Adding strictly correlated electrons to 5 sites of a square lattice

A finite lattice model has any number of electrons, at most two per site. The sites are A (0,0), B (1,0), C (0,1), D (1,1), E (0,2):

  A B
  C D
  E

The gate-screened pair energy 120(1/r − 1/√(r² + 4)) is rounded to w = 66, 36, 18, 14 at squared distances r² = 1, 2, 4, 5. A pair on one site has w = 100. For 0 ≤ x ≤ 1 the mean occupations are ρ = A x, B 1.35, C 0.15 + x, D 1.7, E 0.8. A plan is a mixture of configurations (lists of occupied sites) with these means, and V(x) is the least mean repulsion of any plan.

The pair energies are
    A   B   C   D   E
A 100  66  66  36  18
B     100  36  66  14
C         100  66  66
D             100  36
E                 100

Lower bounds. For a potential u on the sites, let c be the least of repulsion minus summed u over the 243 configurations. Averaging over a plan gives V(x) ≥ c + Σ u_i ρ_i(x), a line of slope u_A + u_C. Each u below is optimal at the stated x, and a configuration that attains c is in brackets.
1. At x = 0, u = (152, 246, 174, 268, 100) has c = 370 − 934 = −564 (ABDD) and Σuρ = 893.8 + 326x, so V ≥ 329.8 + 326x.
2. At x = 1, u = (300, 342, 344, 364, 188) has c = 730 − 1858 = −1128 (AABDDE) and Σuρ = 1282.5 + 644x, so V ≥ 154.5 + 644x.
3. Lines 1 and 2 cross at x ≈ 0.55, where u = (222, 282, 300, 334, 192) has c = 774 − 1664 = −890 (ABCDDE) and Σuρ = 1147.1 + 522x, so V ≥ 257.1 + 522x.
4. Lines 1 and 3 cross at x ≈ 0.37, where u = (156, 246, 234, 298, 152) has c = 474 − 1150 = −676 (ABDDE) and Σuρ = 995.4 + 390x, so V ≥ 319.4 + 390x.
5. Lines 2 and 3 cross at x ≈ 0.84, where u = (256, 312, 300, 334, 188) has c = 730 − 1680 = −950 (AABDDE) and Σuρ = 1184.4 + 556x, so V ≥ 234.4 + 556x.
6. Lines 1 and 4 cross at x ≈ 0.16, where u = (156, 246, 212, 276, 130) has c = 474 − 1084 = −610 (ABDDE) and Σuρ = 937.1 + 368x, so V ≥ 327.1 + 368x.
7. Lines 3 and 4 cross at x ≈ 0.47, where u = (182, 268, 260, 320, 152) has c = 474 − 1242 = −768 (ABDDE) and Σuρ = 1066.4 + 442x, so V ≥ 298.4 + 442x.
8. Lines 3 and 5 cross at x ≈ 0.67, where u = (252, 312, 300, 334, 192) has c = 752 − 1702 = −950 (ABBCDE) and Σuρ = 1187.6 + 552x, so V ≥ 237.6 + 552x.
9. Lines 2 and 5 cross at x ≈ 0.91, where u = (286, 342, 330, 364, 188) has c = 730 − 1830 = −1100 (AABDDE) and Σuρ = 1280.4 + 616x, so V ≥ 180.4 + 616x.
10. Lines 1 and 6 cross at x ≈ 0.06, where u = (156, 246, 204, 268, 130) has c = 474 − 1068 = −594 (ABDDE) and Σuρ = 922.3 + 360x, so V ≥ 328.3 + 360x.
11. Lines 4 and 7 cross at x ≈ 0.40, where u = (178, 268, 256, 320, 152) has c = 474 − 1238 = −764 (ABDDE) and Σuρ = 1065.8 + 434x, so V ≥ 301.8 + 434x.
12. Lines 3 and 7 cross at x ≈ 0.52, where u = (196, 282, 274, 334, 166) has c = 474 − 1312 = −838 (ABDDE) and Σuρ = 1122.4 + 470x, so V ≥ 284.4 + 470x.
13. Lines 1 and 10 cross at x ≈ 0.04, where u = (156, 246, 178, 268, 104) has c = 474 − 1042 = −568 (ABDDE) and Σuρ = 897.6 + 334x, so V ≥ 329.6 + 334x.

Upper bounds. At both ends, and wherever the highest line changes, a plan attains it:
x = 0: 0.65 BDDE + 0.15 BBCD + 0.15 BBDE + 0.05 BBDD costs 0.65·318 + 0.15·370 + 0.15·296 + 0.05·464 = 329.8.
Lines 1 and 13, x = 0.2/8 = 0.025: 0.625 BDDE + 0.175 BBCD + 0.125 BBDE + 0.05 BBDDE + 0.025 ABDD costs 0.625·318 + 0.175·370 + 0.125·296 + 0.05·564 + 0.025·370 = 337.95.
Lines 13 and 10, x = 1.3/26 = 0.05: 0.6 BDDE + 0.2 BBCD + 0.1 BBDE + 0.05 ABDDE + 0.05 BBDDE costs 0.6·318 + 0.2·370 + 0.1·296 + 0.05·474 + 0.05·564 = 346.3.
Lines 10 and 6, x = 1.2/8 = 0.15: 0.5 BDDE + 0.2 BBCD + 0.15 ABDDE + 0.1 BBCDE + 0.05 BBDDE costs 0.5·318 + 0.2·370 + 0.15·474 + 0.1·500 + 0.05·564 = 382.3.
Lines 6 and 4, x = 7.7/22 = 0.35: 0.35 ABDDE + 0.3 BBCDE + 0.2 BCDD + 0.1 BDDE + 0.05 BBDDE costs 0.35·474 + 0.3·500 + 0.2·400 + 0.1·318 + 0.05·564 = 455.9.
Lines 4 and 11, x = 17.6/44 = 0.4: 0.4 ABDDE + 0.3 BBCDE + 0.2 BCDD + 0.05 BBDDE + 0.05 BCDDE costs 0.4·474 + 0.3·500 + 0.2·400 + 0.05·564 + 0.05·552 = 475.4.
Lines 11 and 7, x = 3.4/8 = 0.425: 0.425 ABDDE + 0.3 BBCDE + 0.15 BCDD + 0.075 BCDDE + 0.05 BBCDD costs 0.425·474 + 0.3·500 + 0.15·400 + 0.075·552 + 0.05·668 = 486.25.
Lines 7 and 12, x = 14/28 = 0.5: 0.5 ABDDE + 0.15 BBCCD + 0.15 BBCDE + 0.15 BCDDE + 0.05 BBCDD costs 0.5·474 + 0.15·608 + 0.15·500 + 0.15·552 + 0.05·668 = 519.4.
Lines 12 and 3, x = 27.3/52 = 0.525: 0.525 ABDDE + 0.2 BBCCD + 0.125 BCDDE + 0.1 BBCDE + 0.05 BBCDDE costs 0.525·474 + 0.2·608 + 0.125·552 + 0.1·500 + 0.05·834 = 531.15.
Lines 3 and 8, x = 19.5/30 = 0.65: 0.4 ABDDE + 0.25 ABCDDE + 0.2 BBCCD + 0.1 BBCDE + 0.05 BBCDDE costs 0.4·474 + 0.25·774 + 0.2·608 + 0.1·500 + 0.05·834 = 596.4.
Lines 8 and 5, x = 3.2/4 = 0.8: 0.45 ABCDDE + 0.2 ABDDE + 0.2 BBCCD + 0.1 ABBCDE + 0.05 ABBDDE costs 0.45·774 + 0.2·474 + 0.2·608 + 0.1·752 + 0.05·786 = 679.2.
Lines 5 and 9, x = 54/60 = 0.9: 0.55 ABCDDE + 0.2 BBCCD + 0.1 AABDDE + 0.1 ABBCDE + 0.05 ABBDDE costs 0.55·774 + 0.2·608 + 0.1·730 + 0.1·752 + 0.05·786 = 734.8.
Lines 9 and 2, x = 25.9/28 = 0.925: 0.525 ABCDDE + 0.15 ABBCDE + 0.15 BBCCD + 0.125 AABDDE + 0.05 BBCCDD costs 0.525·774 + 0.15·752 + 0.15·608 + 0.125·730 + 0.05·972 = 750.2.
x = 1: 0.6 ABCDDE + 0.15 ABBCCD + 0.15 ABBCDE + 0.05 AABDDE + 0.05 BBCCDD costs 0.6·774 + 0.15·908 + 0.15·752 + 0.05·730 + 0.05·972 = 798.5.
Mixing neighbouring plans attains it in between, so V is exact throughout. Its greatest sag below its end-to-end chord is 44.75, and relative to that the largest gap was 79% with 2 lines, 30% with 3, 13% with 4, 9.2% with 5, 7.9% with 6, 1.5% with 7 to 9, 1.0% with 10 or 11 and 0.34% with 12.

At a kink two potentials are optimal, so their difference stops a combination of counts n from fluctuating:
x | slope | in every optimal plan
0.025 | 326 → 334 | n(ACE) = 1
0.05 | 334 → 360 | n(CE) = 1
0.15 | 360 → 368 | n(CD) = 2
0.35 | 368 → 390 | n(CDE) = 3
0.4 | 390 → 434 | n(ABCD) = 4
0.425 | 434 → 442 | n(AC) = 1
0.5 | 442 → 470 | n(ABCDE) = 5
0.525 | 470 → 522 | n(ACE) = 2
0.65 | 522 → 552 | n(AB) = 2
0.8 | 552 → 556 | n(A) − n(E) = 0
0.9 | 556 → 616 | n(ABCD) = 5
0.925 | 616 → 644 | n(AC) = 2
For any bias b between 556 and 616, V(x) − bx is least at x = 0.9. Of the slope's overall rise of 318, the kink where the total number is sharp carries 28 at x = 0.5 (five electrons).